The mixture A₁₀B in a one-dimensional trap, with contact forces

Ten bosons A of mass 1 and one particle B of mass 1 move in ℝ, each with p²/2m + ½mx² (ħ = ω = 1). A pair at distance r has V = 0.1δ(r) for AA and V = 0.2δ(r) for AB. E is the ground-state energy.

Bounds, including those on the pairs' levels, are rounded outwards (lower ones down, upper ones up). The gap and its percentage come from the printed numbers.

The total mass is 10 + 1 = 11. Post's identity makes H − 1/2 a sum of pair terms ½wp² + ½kr² + V, with k = mm′/11 and w = (m + m′)²/(11mm′). For gδ(r) the lowest level is η√(wk), where 2Γ(¾ − η/2)/Γ(¼ − η/2) = −γ and γ = g/(w³k)^¼.
pair | number | k | w | √(wk) | γ | η | level ≥
AA | 45 | 1/11 | 4/11 | 0.18182 | 0.38891 | 0.68919 | 0.1253
AB | 10 | 1/11 | 4/11 | 0.1818 | 0.7778 | 0.8292 | 0.1507
So E ≥ 0.5 + 45 × 0.1253 + 10 × 0.1507 = 7.6455.

The internal kinetic energy of A₁₀ can be reshared, since any normalized mix of pᵢ − P/N, pⱼ − P′/N′ and two species' relative momentum is conjugate to r, with P and P′ their total momenta. A share s from N bosons of total mass M gives like pairs w = 4s/M, and n unlike pairs √w = Σ√(s(N − 1)²/Mn) + √((M + M′)²/11MM′n). A gives 0.9 (was 10/11) to AA and 0.1 (was 1/11) to AB (7 ms to optimize).
pair | w, rounded down | √(wk) | γ | η | level ≥
AA | 0.9 × 2/5 ≥ 0.36000 | 0.1809 | 0.3919 | 0.6904 | 0.1248
AB | [√(0.1 × 81/100) + √(11/100)]² ≥ 0.37978 | 0.1858 | 0.7529 | 0.8214 | 0.1526
Now E ≥ 0.5 + 45 × 0.1248 + 10 × 0.1526 = 7.6420.

From above take exp(−½Σar²), with a = 0.075 for AA and 0.061 for AB. A pair has ⟨r²⟩ = (1/2)R and ⟨δ⟩ = 1/√(πR), where R is its resistance in a network of conductances a. Modes within A have stiffness 10 × 0.075 + 1 × 0.061 = 0.811. Energies are rounded up.
pair | R | (1/4)a(1/m + 1/m′) | (1/4)kR | ⟨V⟩ | all such pairs
AA | 2/0.811 ≈ 2.466 | 0.03750 | 0.05605 | 0.03593 | 5.82660
AB | (9/10)/0.811 + 1/0.6100 ≈ 2.749 | 0.03050 | 0.06248 | 0.06806 | 1.61040
With the centre of mass, E ≤ 7.9370.

So 7.6455 ≤ E ≤ 7.9370. The gap 0.2915 is 13% of the trial state's Σ|⟨V⟩| = 2.30, and resharing left a wider one, 0.2950, with its rounded shares and levels. Gaussians of the unrounded widths overshoot the reshared levels by totals of 0.1654 for AA and 0.1248 for AB, leaving 0.0048 for the trial state's extra kinetic energy and rounding.

Changing only AB gives:
V for AB | A's share to AB | Post | reshared | upper
−0.2δ(r) | 0.25 | 5.957 | 6.114 | 6.411
0.1δ(r) | 0.09 | 7.391 | 7.389 | 7.586
0.4δ(r) | 0.13 | 7.981 | 7.993 | 8.580